Density-matrix conditions for a seven-site cluster with eight bonds in the attractive Hubbard model

The seven sites have one orbital each, and the eight bonds are 1–2–3–4–5, 6–7, 2–4, 2–6 and 2–7. The Hamiltonian is H = −t Σ hᵢⱼ + U Σ nᵢ↑nᵢ↓, where hᵢⱼ = Σσ (c†ᵢσ cⱼσ + h.c.) hops along a bond. Here t = 1 and U = −6, so energies are in units of t.

We bound E₀, the lowest energy of this finite lattice model with eight electrons and any spin, by minimizing ⟨H⟩ under conditions that every two-electron density matrix obeys. The dual solutions are verified in interval arithmetic.

Bounds are rounded outwards (lower ones down, upper ones up, after a tiny safety margin that can shift even round values). Gaps, gains and their percentages come from the printed numbers.

The one-electron levels are −2.765, −1.239, −0.326, 0, 1, 1.375 and 1.955, so eight free electrons close a shell below a gap of 1.000. The best determinant found gives E₀ ≤ −26.221 and a Lanczos vector of spin 0 over 1225 determinants gives E₀ ≤ −27.222, a correlation energy of 1.001.

Averaged over spin rotations and the symmetry (6↔7), the one- and two-electron density matrices have 437 distinct entries, which fix ⟨H⟩ and are tied by ⟨Σnᵢ⟩ = 8 and ⟨c†c(Σnᵢ − 8)⟩ = 0. Condition D asks for ⟨A†A⟩ ≥ 0 for every combination A of products cc, which gives blocks of 28 singlet and 21 triplet pairs. Alone, it lets all 28 electron pairs take the ground state of two electrons with the one-body terms divided by 7. That energy is at least −6.0455 for a singlet and −0.5721 for a triplet, so E₀ ≥ 28×(−6.0455) = −169.2740. This puts 5.42 electrons in one orbital.

Q does the same for c†c†, and G for c†c less a constant, with 49 charge and 49 spin operators. T1 and T2 ask for ⟨A†A + AA†⟩ ≥ 0 with A made of ccc or of c†cc, in which three-electron terms cancel; T2 has 343 spin-½ and 147 spin-3/2 operators. Symmetry splits the blocks further.

conditions | largest block | seconds | E₀ ≥ | gap/correlation energy
DQ | 22 | 0.1 | −96.842 | 6955%
DG | 37 | 0.2 | −27.602 | 38%
DQG | 37 | 0.2 | −27.461 | 24%
DQG + T1 | 76 | 0.5 | −27.380 | 16%
DQG + T2 terms within a bond | 45 | 0.3 | −27.442 | 22%
DQG + T2 terms on any two sites | 99 | 0.6 | −27.294 | 7.2%
DQG + T1 + T2 | 234 | 5.0 | −27.241 | 1.9%

The optima found violate the missing conditions by these lowest eigenvalues, for A with a unit vector of coefficients over distinct products of spin orbitals.

optimum | Q (singlet, triplet) | G (charge, spin) | T1 (spin ½, 3/2) | T2 (spin ½, 3/2)
D | −2.2, −2.2 | −6.2, −16 | −2.5, −2.4 | −16, −16
DQ | imposed | −2.0, −2.0 | −0.49, −0.49 | −2.0, −2.0
DG | −0.11, −0.034 | imposed | −0.12, −0.052 | −0.18, −0.13
DQG | imposed | imposed | −0.059, −0.022 | −0.082, −0.051
DQG + T1 | imposed | imposed | imposed | −0.038, −0.025

A most violated T2 operator at the DQG optimum has 10%, 62% and 28% of its weight on one, two and three sites. Of the 0.220 that T1 and T2 gain together, T1 alone brings 37% and T2 within bonds 9%. Taking one block out of DQG lowers its unrounded bound by 69.087 for G's spin block, 0.081 for Q's singlets, 0.016 for D's singlets and 0.008 for G's charge block, and by under 0.001 for D's triplets or Q's triplets. Some of the uncertified optimal moments compare with the symmetry-averaged trial state's as follows.

moment | DQ | DQG | all five | trial state
⟨n₁⟩ | 1.156 | 1.816 | 1.842 | 1.857
⟨n₂⟩ | 1.180 | 0.732 | 0.644 | 0.628
⟨n₃⟩ | 1.128 | 1.223 | 1.288 | 1.298
⟨n₄⟩ | 1.161 | 0.759 | 0.736 | 0.721
⟨n₅⟩ | 1.147 | 1.634 | 1.700 | 1.725
⟨n₁↑n₁↓⟩ | 2.260 | 0.883 | 0.894 | 0.902
⟨n₂↑n₂↓⟩ | 2.199 | 0.275 | 0.217 | 0.208
⟨n₃↑n₃↓⟩ | 2.295 | 0.550 | 0.579 | 0.583
⟨n₄↑n₄↓⟩ | 2.238 | 0.304 | 0.289 | 0.282
⟨n₅↑n₅↓⟩ | 2.273 | 0.784 | 0.819 | 0.832
⟨h₁₂⟩ | 0.182 | 0.618 | 0.643 | 0.640
⟨h₂₃⟩ | 0.179 | 0.736 | 0.717 | 0.719
⟨h₂₄⟩ | 0.172 | 0.589 | 0.548 | 0.531
⟨h₂₆⟩ | 0.178 | 0.655 | 0.638 | 0.634
⟨h₃₄⟩ | 0.192 | 0.873 | 0.877 | 0.890
⟨S₁·S₂⟩ | −0.009 | −0.025 | −0.031 | −0.031
⟨S₂·S₃⟩ | −0.010 | −0.032 | −0.036 | −0.037
⟨S₂·S₄⟩ | −0.009 | −0.022 | −0.025 | −0.025
⟨S₂·S₆⟩ | −0.009 | −0.027 | −0.031 | −0.032
natural occupation 3 | 1.180 | 1.719 | 1.726 | 1.731
natural occupation 4 | 1.142 | 1.572 | 1.576 | 1.579
natural occupation 5 | 1.012 | 0.423 | 0.390 | 0.378
natural occupation 6 | 1.012 | 0.378 | 0.363 | 0.343

As the electron number N varies, the first three rungs give these lower bounds.

N | best determinant | trial spin | E₀ ≤ | DQ | DG | DQG | last gap/correlation energy
4 | −14.138 | 0 | −15.011 | −37.240 | −15.160 | −15.160 | 17%
5 | −15.640 | 1/2 | −16.577 | −61.026 | −18.397 | −18.383 | 193%
6 | −20.207 | 0 | −21.193 | −90.816 | −21.555 | −21.510 | 32%
7 | −21.671 | 1/2 | −22.625 | −126.001 | −24.620 | −24.544 | 201%
8 | −26.221 | 0 | −27.222 | −96.842 | −27.602 | −27.461 | 24%
9 | −27.491 | 1/2 | −28.138 | −72.968 | −30.401 | −30.088 | 301%
10 | −31.971 | 0 | −32.548 | −55.108 | −32.984 | −32.663 | 20%